Cutting planes from counting electrons and coupling spins: 7 electrons in 7 orbitals of the radical anion of acrylic acid with its C2–H8 bond stretched to 1.55 Å

C₃H₄O₂⁻, the radical anion of acrylic acid (SMILES C=CC(=O)O, with its heavy atoms numbered from the left), with its C2–H8 bond stretched from 1.09 to 1.55 Å. Bond lengths in Å: C1–C2, C2–C3 1.39; C1–H6 1.08. We keep 7 electrons in 7 localized ROHF/6-31G orbitals of the doublet, and freeze the other 32. Filled in the mean field: 1 = σ(C1–H6), 2 = σ(C2–H8), 3 = π(C1–C2–C3). Half filled: 4 = p(C1) − p(C3). Empty: 5 = σ*(C2–H8), 6 = π*(C2–C3), 7 = σ*(C1–H6).

H = Σ h_pq E_pq + ½ Σ (pq|rs)(E_pq E_rs − δ_qr E_ps), where E_pq = a_p†a_q + b_p†b_q, and a and b annihilate up and down electrons. Our bounds are for this finite model, defined by these rounded integrals, with h_pq = h_qp, (pq|rs) = (qp|rs) = (rs|pq) and all others zero. Repulsion integrals under 10 were replaced by their mean field. All energies are in millihartree.
h11 = −2536, h22 = −2147, h33 = −2202, h44 = −1872, h55 = −1827, h66 = −1467, h77 = −1645, h12 = 63, h15 = −6, h17 = −227, h25 = −313, h27 = 13, h34 = −119, h36 = −193, h46 = 289, h57 = 19
(11|11) = 683, (11|22) = 201, (11|33) = 308, (11|44) = 376, (11|55) = 220, (11|66) = 233, (11|77) = 640, (22|22) = 542, (22|33) = 335, (22|44) = 254, (22|55) = 538, (22|66) = 299, (22|77) = 207, (33|33) = 423, (33|44) = 350, (33|55) = 371, (33|66) = 372, (33|77) = 308, (44|44) = 375, (44|55) = 273, (44|66) = 313, (44|77) = 372, (55|55) = 581, (55|66) = 331, (55|77) = 226, (66|66) = 454, (66|77) = 233, (77|77) = 648
(13|13) = 10, (14|14) = 29, (17|17) = 157, (23|23) = 15, (25|25) = 160, (26|26) = 11, (34|34) = 87, (35|35) = 14, (36|36) = 74, (46|46) = 75, (47|47) = 17, (56|56) = 12
(11|15) = 38, (11|25) = 42, (11|27) = −24, (11|34) = 100, (11|36) = −11, (11|46) = −80, (11|57) = 11, (22|15) = −21, (22|17) = 30, (22|27) = 26, (22|34) = −46, (22|36) = 73, (22|46) = −36, (33|12) = −12, (33|17) = 53, (33|25) = 94, (33|34) = −21, (33|36) = 58, (33|46) = −44, (33|57) = 11, (44|17) = 71, (44|25) = 54, (44|34) = 48, (44|46) = −45, (44|57) = 13, (55|12) = −10, (55|15) = −23, (55|17) = 34, (55|25) = 23, (55|27) = 25, (55|34) = −52, (55|36) = 90, (55|46) = −45, (66|17) = 28, (66|25) = 80, (66|34) = −72, (66|46) = 46, (77|15) = 34, (77|25) = 42, (77|27) = −24, (77|34) = 99, (77|46) = −81, (77|57) = 11
(12|17) = −10, (12|25) = −11, (13|14) = 17, (13|47) = 11, (14|16) = −11, (14|37) = 11, (14|47) = 19, (15|34) = 11, (17|34) = 32, (17|46) = −28, (17|57) = 14, (23|26) = 12, (23|35) = 13, (23|56) = 12, (25|34) = −20, (25|36) = 37, (25|46) = −19, (25|57) = 16, (26|35) = 11, (26|56) = 11, (34|36) = −20, (34|46) = −45, (35|56) = 12, (36|46) = −44, (37|47) = 10

How far can a lower bound on the energy E of the lowest doublet be raised by linear inequalities that can be derived by hand, with no new matrix conditions? The variational 2-RDM (two-electron reduced density matrix) lower bound, or bootstrap, is a semidefinite program. Its unknowns are the one- and two-body moments (expectation values), and it minimizes ⟨H⟩ under conditions that the true state meets. The moments that it finds, the minimizer, need not be those of any state. They can be taken real, and averaged over spin rotations and the changes of orbitals' signs that leave H unchanged. For an open shell, averaging over rotations makes the program smaller but the bound weaker. We start with the sum rules ⟨N⟩ = 7, ⟨E_pq N⟩ = 7⟨E_pq⟩ and ⟨S²⟩ = ¾, and with ⟨O†O⟩ ≥ 0 for every O that removes two electrons (the P condition), adds two (Q) or moves one (G). At each step we try several further conditions, and keep the cheapest that gains at least three quarters as much as the best.

For orbital 1, say, n1 = E11, m1 = 2 − n1, q1 = n1 − 1, S1 is its spin, and z1, s1 and d1 project on zero, single and double occupation. A configuration lists the number of electrons in each orbital. The upper bound comes from a truncated configuration-interaction (CI) trial state, here multireference CISD (up to two electrons moved from 2221000, 2021200 or 2211010), at −8887.969. Its main configurations, with their weights rounded down, are 2221000 92.8%, 2021200 2.4%, 2211010 1.4%, 2201020 0.69%, 0221002 0.68%, 2220010 0.64%. We build several such states with the help of full CI, which is affordable here, and pick one with a small error. Full CI also guides the search, by showing how much is left to gain. Numbers are computed in floating point unless they are called proved. Proved bounds are rounded outwards. Unproved energies and gains can be off by 1 in their last digit, as we round them so that they add up. Working uses the printed numbers, an expectation value given without working uses the unrounded moments, and a 0 may be a small number rounded.

Step 1. P, Q and G give −8900.875, which leaves a gap of 12.906. We show a few of the moments, rounded, in units of 10⁻³. We mostly pick ones that differ a lot from the trial state's, or that a test below depends on.
moment | meaning | trial state | minimizer
z2 | σ(C2–H8) empty | 26 | 31
z3 | π(C1–C2–C3) empty | 8 | 22
m2n5 | holes in σ(C2–H8) times electrons in σ*(C2–H8) | 110 | 127
S2·S4 | spin correlation of σ(C2–H8) and orbital 4 | 0 | 13
S3·S4 | spin correlation of π(C1–C2–C3) and orbital 4 | −9 | −14
S4·S5 | spin correlation of orbital 4 and σ*(C2–H8) | −1 | 12
E71² | a pair from σ(C1–H6) to σ*(C1–H6) | −166 | −190
Against the trial state, the minimizer changes the terms of H that move no electrons by +18.48. Among the others, it saves most on moving a pair from σ(C1–H6) to σ*(C1–H6) (−3.75), then two electrons from σ(C2–H8) and π(C1–C2–C3) to σ*(C2–H8) and π*(C2–C3) (−3.41), then an electron from π(C1–C2–C3) to π*(C2–C3) (−2.74).

To find the numbered tests, we scan thousands of simple inequalities at the minimizer, and pick a few that it breaks, favouring short ones with a large estimated gain. For contrast, we sometimes add one that it meets.

(1) The spin of orbital 4 can couple to σ(C2–H8) only while that holds one electron, and S2·S4 is −¾ in a singlet and ¼ in a triplet. So S2·S4 ≤ ¼ s2.
⟨¼ s2 − S2·S4⟩ = ¼(5) − 13 = −11.75, which is impossible. The trial state gives 1.1.

(2) An odd number of electrons in σ(C2–H8), orbital 4 and σ*(C2–H8) leaves a net spin. With Y = m2 − q4 − n5 and T = S2 − S4 + S5, Y + 2Tz is odd, so its square is at least 1, and averaging over rotations gives 3Y² + 4T² ≥ 3.
⟨Y²⟩ = ⟨1 + m2 + n5 + 2 z2 − s4 + 2 d5 − 2 m2q4 − 2 m2n5 + 2 q4n5⟩ = 1000 + 66 + 68 + 2(31) − 979 + 2(30) − 2(10) − 2(127) + 2(7) = 17
⟨T²⟩ = ⟨¾ s2 + ¾ s4 + ¾ s5 − 2 S2·S4 + 2 S2·S5 − 2 S4·S5⟩ = ¾(5) + ¾(979) + ¾(8) − 2(13) + 2(−3) − 2(12) = 688
⟨3Y² + 4T² − 3⟩ = 3(17) + 4(688) − 3000 = −197, which is impossible. The trial state gives 18.4.

(3) The spin of π(C1–C2–C3) can't pair fully with σ(C2–H8) and orbital 4 at once. They have spin j ≤ 1, and its product with a spin ½ is at least −(j + 1)/2. So S3·(S2 + S4) ≥ −s3.
⟨s3 + S2·S3 + S3·S4⟩ = 2 + (−1) + (−14) = −13, which is impossible. The trial state gives 10.6. Mixing in 13/23.6 ≈ 55% of the trial state would repair it, so alone it can close at most that much of the gap.

A condition's cost is its number of Lagrange multipliers: one for an equation or inequality, and r(r + 1)/2 for each spin block with r rows, which makes 3724 for P, Q and G. Its gain is the rise in the bound when we add it and solve again.
condition | cost | gain
(1) alone | 1 | 0.329
(2) alone | 1 | 0.648
(3) alone | 1 | 0.453
(1), (2) and (3) | 3 | 0.787
(1) for every choice of orbitals | 42 | 0.829
(2) for every choice of orbitals | 105 | 0.865
(3) for every choice of orbitals | 105 | 0.527
We keep (1), (2) and (3), and the gap falls to 12.119.

Step 2. The unit is now 10⁻⁴.
moment | meaning | trial state | minimizer
z3 | π(C1–C2–C3) empty | 85 | 204
m1m2 | holes in σ(C1–H6) times holes in σ(C2–H8) | 9 | 342
m3n6 | holes in π(C1–C2–C3) times electrons in π*(C2–C3) | 541 | 880
E43² | a pair from π(C1–C2–C3) to orbital 4 | −55 | −215
E71² | a pair from σ(C1–H6) to σ*(C1–H6) | −1663 | −1910

(4) An orbital that is empty or doubly occupied acts as a spin ½ (Anderson's pseudospin), which adding a pair flips. W = ¼[(n3 − 1)(n4 − 1) − (E34² + E43²)] is a product of the pseudospins of π(C1–C2–C3) and orbital 4. It is ¼ or −¾ if neither is singly occupied, and otherwise 0. So W ≤ ¼(1 − s4).
⟨¼(1 − s4) − W⟩ = ⟨¼ − ¼ q4 − ¼ s4 + ¼ m3q4 + ½ E43²⟩ = 2500 − ¼(−123) − ¼(9815) + ¼(62) + ½(−215) = −15, which is impossible. The trial state gives 28.8. So alone it can close at most 15/43.8 ≈ 34% of the gap.

(5) W = S3·S4 − S3·S5 vanishes unless π(C1–C2–C3) has an unpaired electron. If only orbital 4 has one too, W ≥ −¾, and if only 5 has, W ≥ −¼. If both have, W is 0 in the quartet and ±½√3 in the doublets. So, rounding down, W ≥ −⅞ s3.
⟨⅞ s3 + S3·S4 − S3·S5⟩ = ⅞(94) + (−108) − 23 ≈ −49, which is impossible. The trial state gives 90. So alone it can close at most 49/139 ≈ 35% of the gap.

(6) An odd number of electrons in π(C1–C2–C3), orbital 4 and π*(C2–C3) leaves a net spin. With Y = m3 − q4 − n6 and T = S3 + S4 + S6, Y + 2Tz is odd, so 3Y² + 4T² ≥ 3.
⟨Y²⟩ = ⟨1 + m3 + n6 + 2 z3 − s4 + 2 d6 − 2 m3q4 − 2 m3n6 + 2 q4n6⟩ = 10000 + 502 + 592 + 2(204) − 9815 + 2(211) − 2(62) − 2(880) + 2(−108) = 9
⟨T²⟩ = ⟨¾ s3 + ¾ s4 + ¾ s6 + 2 S3·S4 + 2 S3·S6 + 2 S4·S6⟩ = ¾(94) + ¾(9815) + ¾(170) + 2(−108) + 2(12) + 2(−65) ≈ 7237
⟨3Y² + 4T² − 3⟩ = 3(9) + 4(7237) − 30000 = −1025, which is impossible. The trial state gives 145.

condition | cost | gain
(4) alone | 1 | 0.042
(5) alone | 1 | 0.160
(6) alone | 1 | 0.642
(4), (5) and (6) | 3 | 0.749
(6) for every choice of orbitals | 35 | 0.791
(4) for every choice of orbitals | 42 | 0.061
(5) for every choice of orbitals | 210 | 0.192
We keep (6) alone, and the gap falls to 11.477.

Step 3.
moment | meaning | trial state | minimizer
m1m2 | holes in σ(C1–H6) times holes in σ(C2–H8) | 9 | 300
m1n7 | holes in σ(C1–H6) times electrons in σ*(C1–H6) | 310 | 439
S2·S6 | spin correlation of σ(C2–H8) and π*(C2–C3) | 6 | 27
E43² | a pair from π(C1–C2–C3) to orbital 4 | −55 | −205
E63² | a pair from π(C1–C2–C3) to π*(C2–C3) | −1658 | −2143

(7) W = ¼[(n3 − 1)(n4 − 1) + (E34² + E43²)] is a product of the pseudospins of π(C1–C2–C3) and orbital 4. It is ¼ or −¾ if neither is singly occupied, and otherwise 0. So W ≥ −¾(1 − s4).
⟨¾(1 − s4) + W⟩ = ⟨¾ + ¼ q4 − ¾ s4 − ¼ m3q4 + ½ E43²⟩ = 7500 + ¼(−110) − ¾(9845) − ¼(53) + ½(−205) = −27, which is impossible. The trial state gives 50. So alone it can close at most 27/77 ≈ 35% of the gap.

(8) Let F be the part of H on π(C1–C2–C3), orbital 4 and π*(C2–C3), with the mean field of electrons outside (2 in orbital 1, 2 in orbital 2), which makes h33 = −941, h44 = −641, h66 = −414, h34 = −28, h36 = −81 and h46 = 68.
Diagonalizing it for each number of electrons and spin that can occur there, and rounding down to eighths, shows that F is at least: (0, 0) 0, (1, ½) −954.25, (2, 0) −1496.625, (2, 1) −1330.25, (3, ½) −1503.625, (3, 3/2) −1197, (4, 0) −1178.125, (4, 1) −1017.875, (5, ½) −334.125, (6, 0) 928.
With X = n3 + n4 + n6 − 3 and T = S3 + S4 + S6, it follows that F ≥ L = −1550.625 + 159 X + 213 X² + 62 T². This is a subsystem constraint.
As plain numbers, the minimizer has ⟨F⟩ = −1502.92, ⟨X⟩ = −0.0014, ⟨X²⟩ = 0.0014 and ⟨T²⟩ = 0.7489, so ⟨F − L⟩ = −1502.92 + 1550.625 − 159(−0.0014) − 213(0.0014) − 62(0.7489) ≈ 1.2, so it holds. The trial state gives 2.59.

(9) An odd number of electrons in σ(C1–H6), orbital 4 and σ*(C1–H6) leaves a net spin. With Y = m1 − q4 − n7 and T = S1 + S4 + S7, Y + 2Tz is odd, so 3Y² + 4T² ≥ 3.
⟨Y²⟩ = ⟨1 + m1 + n7 + 2 z1 − s4 + 2 d7 − 2 m1q4 − 2 m1n7 + 2 q4n7⟩ = 10000 + 227 + 229 + 2(108) − 9845 + 2(110) − 2(42) − 2(439) + 2(28) = 141
⟨T²⟩ = ⟨¾ s1 + ¾ s4 + ¾ s7 + 2 S1·S4 + 2 S1·S7 + 2 S4·S7⟩ = ¾(11) + ¾(9845) + ¾(9) + 2(−12) + 2(−4) + 2(−20) ≈ 7327
⟨3Y² + 4T² − 3⟩ = 3(141) + 4(7327) − 30000 = −269, which is impossible. The trial state gives 30.

(10) The spin of π*(C2–C3) can couple to σ(C2–H8) only while that holds one electron. So S2·S6 ≤ ¼ s2.
⟨¼ s2 − S2·S6⟩ = ¼(36) − 27 = −18, which is impossible. The trial state gives 5.3. So alone it can close at most 18/23.3 ≈ 77% of the gap.

A triangle inequality says that the probabilities of an occupation pattern on three spin orbitals and of its opposite have a nonnegative sum.
condition | cost | gain
(7) alone | 1 | 0.054
(9) alone | 1 | 0.090
(10) alone | 1 | 0.037
(5) alone | 1 | 0.005
(7), (9) and (10) | 3 | 0.167
(9) for every choice of orbitals | 35 | 0.149
(7) for every choice of orbitals | 42 | 0.054
(10) for every choice of orbitals | 42 | 0.057
(5) for every choice of orbitals | 210 | 0.075
all triangle inequalities | 728 | 0.178
We keep (7), (9) and (10), and the gap falls to 11.310.

In one more step we solve with 7 conditions, but the one that we would keep narrows the gap by under 1%. We stop without it.

Erdahl's T1 condition is ⟨O†O + OO†⟩ ≥ 0 for any sum O of products of three annihilators. The three-body terms cancel. T2 is like T1, but for products of a creator followed by two annihilators. T2′ extends T2 by letting each of its two squares add its own single annihilators, on any of the same orbitals, to O.
These three additions cost 7, and close 12% of the gap. Leaving out each addition in turn would lose 0.030, 0.749 and 0.167. For comparison, P, Q and G would leave 3.128 with all of T1 at a cost of 6958, or 0.821 with all of T2′ at a cost of 74781. On top of all of T2′, our inequalities would add next to nothing.

For the member of the multiplet with Sz = S, which S₊ annihilates, instead of the average over rotations, P, Q and G alone would cost 10675 and leave an energy gap of 6.102.

For the conditions that we kept, the Lagrange multipliers write H as a constant plus terms with nonnegative expectation values (a sum-of-squares certificate, too long to print). Rounding them and the trial state, checking in exact arithmetic and rounding the result outwards proves −8899.279 ≤ E ≤ −8887.968.
Evaluating the certificate in the trial state shows where the remaining gap is, rounded so as to add up: 1.176 in P, 1.060 in Q, 8.643 in G, 0.027 in (1), (2) and (3), 0.182 in (6) and 0.222 in (7), (9) and (10). Full CI gives −8888.436, so 0.467 of the gap is the trial state's own error.